Ground-state bootstrap of a soft mode with three components

On the whole of ℝ³, with ħ = 1, H = ½(p_x² + p_y² + p_z²) + V and
  V = 2(x² + y² + z²) + 0.5(x² + y² + z²)² − (x²y² + x²z² + y²z²) − (xy + yz + xz).
Bound the ground energy E₀ on both sides.

Bounds, including derived ones, are rounded outwards (lower ones down, upper ones up). Widths, growth factors and percentages come from the printed numbers, and keep two significant digits.

Expanded, V = 0.5x⁴ + 0.5y⁴ + 0.5z⁴ + 2x² − xy − xz + 2y² − yz + 2z². The ground state is invariant under (x, y, z) → (−x, −y, −z), (y, z) → (z, y) and (x, y) → (y, x). The partial derivatives of V are
  V_x = 2x³ + 4x − y − z
  V_y = 2y³ − x + 4y − z
  V_z = 2z³ − x − y + 4z
Stationarity, ⟨[H, O]⟩ = 0, gives
  O = xp_x: ⟨p_x²⟩ = 2⟨x⁴⟩ + 4⟨x²⟩ − ⟨xy⟩ − ⟨xz⟩
So E₀ = ⟨ε⟩, with ε = 1.5x⁴ + 1.5y⁴ + 1.5z⁴ + 4x² − 2xy − 2xz + 4y² − 2yz + 4z².

Every state has ⟨O†O⟩ ≥ 0, and the ground state also has ⟨O†[H, O]⟩ ≥ 0, as O cannot lower its energy. For O = ∂_x + W, with a polynomial W, these are ⟨P⟩ ≥ 0 and ⟨N⟩ ≥ 0, where
  P = xV_x + W² − W_x, N = ½V_xx − 2WV_x + 0.5|∇W|², and likewise in the other variables.

From below:
  O = ∂_x + 2.1x − 0.25y − 0.25z: P₁ = 2x⁴ + 8.41x² − 2.05xy − 2.05xz + 0.0625y² + 0.125yz + 0.0625z² − 2.1
  O = ∂_y − 0.25x + 2.1y − 0.25z: P₂ = 2y⁴ + 0.0625x² − 2.05xy + 0.125xz + 8.41y² − 2.05yz + 0.0625z² − 2.1
  O = ∂_z − 0.25x − 0.25y + 2.1z: P₃ = 2z⁴ + 0.0625x² + 0.125xy − 2.05xz + 0.0625y² − 2.05yz + 8.41z² − 2.1
  ε − 0.5P₁ − 0.5P₂ − 0.5P₃ = 0.5x⁴ + 0.5y⁴ + 0.5z⁴ − 0.2675x² − 0.0125xy − 0.0125xz − 0.2675y² − 0.0125yz − 0.2675z² + 3.15
This equals 3.03 + vᵀGv, where the positive pivots of G's Gaussian elimination show that it is a sum of squares:
  v = (z², yz, y², xz, xy, x², 1), G = [0.5, 0, −0.02, 0, 0.01, −0.02, −0.13375; 0, 0.04, 0, −0.01, −0.01, 0.01, −0.00625; −0.02, 0, 0.5, 0.01, 0, −0.02, −0.13375; 0, −0.01, 0.01, 0.04, −0.01, 0, −0.00625; 0.01, −0.01, 0, −0.01, 0.04, 0, −0.00625; −0.02, 0.01, −0.02, 0, 0, 0.5, −0.13375; −0.13375, −0.00625, −0.13375, −0.00625, −0.00625, −0.13375, 0.12], pivots ≈ 0.50, 0.040, 0.50, 0.037, 0.033, 0.50, 0.0016
Hence E₀ ≥ 3.03.

From above:
  O = ∂_x + 2.4x + 0.05y + 0.05z: N₄ = −9.6x⁴ − 0.2x³y − 0.2x³z − 16.2x² + 4.4xy + 4.4xz + 0.1y² + 0.2yz + 0.1z² + 4.8825
  O = ∂_y + 0.05x + 2.4y + 0.05z: N₅ = −0.2xy³ − 9.6y⁴ − 0.2y³z + 0.1x² + 4.4xy + 0.2xz − 16.2y² + 4.4yz + 0.1z² + 4.8825
  O = ∂_z + 0.05x + 0.05y + 2.4z: N₆ = −0.2xz³ − 0.2yz³ − 9.6z⁴ + 0.1x² + 0.2xy + 4.4xz + 0.1y² + 4.4yz − 16.2z² + 4.8825
  −ε − 0.23N₄ − 0.23N₅ − 0.23N₆ = 0.708x⁴ + 0.046x³y + 0.046x³z + 0.046xy³ + 0.046xz³ + 0.708y⁴ + 0.046y³z + 0.046yz³ + 0.708z⁴ − 0.32x² − 0.07xy − 0.07xz − 0.32y² − 0.07yz − 0.32z² − 3.368925
This equals −3.52 + vᵀGv:
  v = (z², yz, y², xz, xy, x², 1), G = [0.708, 0.023, −0.07, 0.023, 0.03, −0.07, −0.16; 0.023, 0.14, 0.023, −0.03, −0.031, 0.03, −0.035; −0.07, 0.023, 0.708, 0.031, 0.023, −0.07, −0.16; 0.023, −0.03, 0.031, 0.14, −0.03, 0.023, −0.035; 0.03, −0.031, 0.023, −0.03, 0.14, 0.023, −0.035; −0.07, 0.03, −0.07, 0.023, 0.023, 0.708, −0.16; −0.16, −0.035, −0.16, −0.035, −0.035, −0.16, 0.151075], pivots ≈ 0.71, 0.14, 0.70, 0.13, 0.12, 0.65, 0.0080
Hence E₀ ≤ 3.52.

Give weight 1 to x, y and z and weight 2 to each momentum. Both conditions, for all O up to a total weight, and stationarity, for products of two such O, form a semidefinite program in the moments. Its least and greatest ⟨H⟩ bound E₀, and its duals are checked exactly. The width between the bounds is relative to the zero-point energy, E₀ − min V ≈ 3.20.

constraints | free moments | lower | upper | width | seconds
⟨V⟩ with position moments only | 6 | −0.0001 | none | — | 0.04
weight 2, without ⟨O†[H, O]⟩ ≥ 0 | 6 | 3.04 | none | — | 0.05
weight 2 (13 operators) | 6 | 3.04 | 3.43 | 0.12 | 0.08
weight 3 (32 operators) | 15 | 3.20263 | 3.2092 | 0.0021 | 0.1
weight 4 (71 operators) | 29 | 3.20291041 | 3.202932 | 6.7×10⁻⁶ | 0.5
weight 5 (140 operators) | 54 | 3.20291091 | 3.20291093 | 6.3×10⁻⁹ | 3

Trial states give E₀ ≤ 3.239 (Hartree product) and E₀ ≤ 3.20291092 (24 oscillator states a variable). The bootstrap's upper bound passes the first at weight 3.

With constraints left out at weight 3, each bound's distance from the opposite end of the best interval, [3.20291091, 3.20291092], grows by the factor in brackets:

restriction | lower | upper
momenta appear in no product | 3.2012 (×6.1) | 3.38 (×28)
no O above weight 2 mixes three variables | 3.20263 (×1.0) | 3.2092 (×1.0)
⟨O†O⟩ only without momenta | 1.95 (×4500) | 3.39 (×30)
⟨O†[H, O]⟩ ≥ 0 only to weight 2, stationarity kept | 3.04 (×580) | 3.43 (×36)
⟨O†O⟩ only to weight 2 | 3.04 (×580) | 3.43 (×36)

The same constraints bound other means. The further columns are uncertified.

mean of | certified at weight 3 | a loose optimum at weight 2, without ⟨O†[H, O]⟩ ≥ 0 | Hartree product state
x² | [0.2235, 0.2250] | 0.2477 | 0.22
xy | [0.02486, 0.02578] | 0.034 | 0 within 10⁻⁴
x⁴ | [0.1457, 0.1500] | 0.06136 | 0.14
p_x² | [1.1404, 1.1443] | 1.04 | 1.15

The loose optimum has ⟨x⁴⟩/⟨x²⟩² = 1.00, as if |x| took a single value, while the true ratio is in [2.87, 3.01]. A Gaussian with variances 0.22, 0.22 and 0.22 gives E₀ ≤ 3.2424, above the best upper bound by 1.2% of the zero-point energy. The harmonic approximation min V + ½Σω, with min V ≈ 0 and ω ≈ 1.41, 2.24, 2.24, gives 2.945, which is provably too low.